The transverse-field Ising model on a ring of 8 with one edge capped, at Γ = 2

With Pauli matrices on 9 sites, H = C − Γ Σ Xᵢ and C = Σ J ZᵢZⱼ over 10 bonds:
J = 1 on 1–2, 1–8, 1–9, 2–3, 2–9, 3–4, 4–5, 5–6, 6–7, 7–8
Bound the lowest energy E₀.

Bounds are rounded outwards (lower ones down, upper ones up), and the values g(b) are rounded down before they are summed. Errors come from the printed bounds.

C is least, −8, in 4 configurations, such as {1,3,5,7} down, which frustrates 2–9. So −8 − 9×2 = −26 ≤ E₀ ≤ −18, the energy with every X = 1. Give each site half of its bonds' energy, of size at most ½Σ|J|. Xᵢ anticommutes with that, so E₀ ≥ −7×√(2² + 1²) − 2×√(2² + 1.5²) ≥ −20.653.

No off-diagonal element is positive, so E₀ ≥ min Hψ/ψ over configurations, for any ψ > 0 (Barta). Take ψ = r^(C/2) with r = 0.795. If flipping site i raises C by 2bᵢ, then Hψ/ψ = Σ g(bᵢ) with g(b) = −b/2 − 2×0.795ᵇ, which is at least −2.505 at b = 3, −2.265 at 2, −2.09 at 1, −2 at 0, −2.016 at −1, −2.165 at −2, −2.481 at −3. The worst configuration at each value of C:
C | configurations | down spins of the worst | Hψ/ψ
−8 | 4 | {1,3,5,7} | g(3) + 6g(2) + g(1) + g(0) ≥ −20.185
−6 | 14 | {1,2,3,5,7} | 6g(2) + g(1) + g(0) + g(−1) ≥ −19.696
−4 | 84 | {2,4,6} | g(3) + 4g(2) + 2g(0) + g(−1) + g(−2) ≥ −19.746
−2 | 84 | {3,5,7} | 5g(2) + g(0) + g(−1) + g(−2) + g(−3) ≥ −19.987
0 | 140 | {2,4} | g(3) + 2g(2) + 2g(0) + g(−1) + 3g(−2) ≥ −19.546
2 | 112 | {4,6} | 3g(2) + 2g(0) + 2g(−2) + 2g(−3) ≥ −20.087
4 | 28 | {1} | g(3) + 2g(0) + g(−1) + 5g(−2) ≥ −19.346
6 | 44 | {4} | g(2) + 2g(0) + 4g(−2) + 2g(−3) ≥ −19.887
10 | 2 | {} | 7g(−2) + 2g(−3) ≥ −20.117
So Barta's bound is E₀ ≥ −20.185.

The eigenvector certifies −19.18703 ≤ E₀ ≤ −19.18702. It has mean X ≈ 0.94, and weight ≈ 0.056 on the 4 minima of C. Optimized Barta and Rayleigh bounds, with sizes counted after symmetry, and errors from that upper end relative to the 1.18702 that it gains below −18:
  log ψ ∝ C (1 parameter): −20.165 (82%) and −19.165 (1.9%)
  a weight per bond (6 parameters): −19.992 (68%) and −19.169 (1.5%)
  + ZᵢZⱼ at distance 2 (11 parameters): −19.328 (12%) and −19.1856 (0.12%)
  + all ZᵢZⱼ (20 parameters): −19.232 (3.8%) and −19.18694 (<0.01%)
  + any function of each bᵢ (21 parameters): −19.223 (3.0%) and −19.18698 (<0.01%)
Minimizing ⟨H⟩ subject only to ⟨O†O⟩ ≥ 0 needs no enumeration. It gives −19.233 (3.9%; 65 moments) with O spanned by 1 and single Paulis, −19.233 (3.9%; 119 moments) with bond ZZ too and −19.18779 (0.065%; 625 moments, 0.2 s) with all bond strings.

The two simple lower bounds at other fields, each retuned, with wC shared out among the sites and the rest bounded by C's minimum:
Γ | w | anticommutation ≥ | r | Barta ≥ | E₀ ≤
0.25 | 0.3 | −9.37 | 0.414 | −8.63 | −8.38
1 | 1 | −13.51 | 0.666 | −12.63 | −11.40
3 | 1 | −28.85 | 0.853 | −28.53 | −27.80
10 | 1 | −90.58 | 0.9517 | −90.49 | −90.24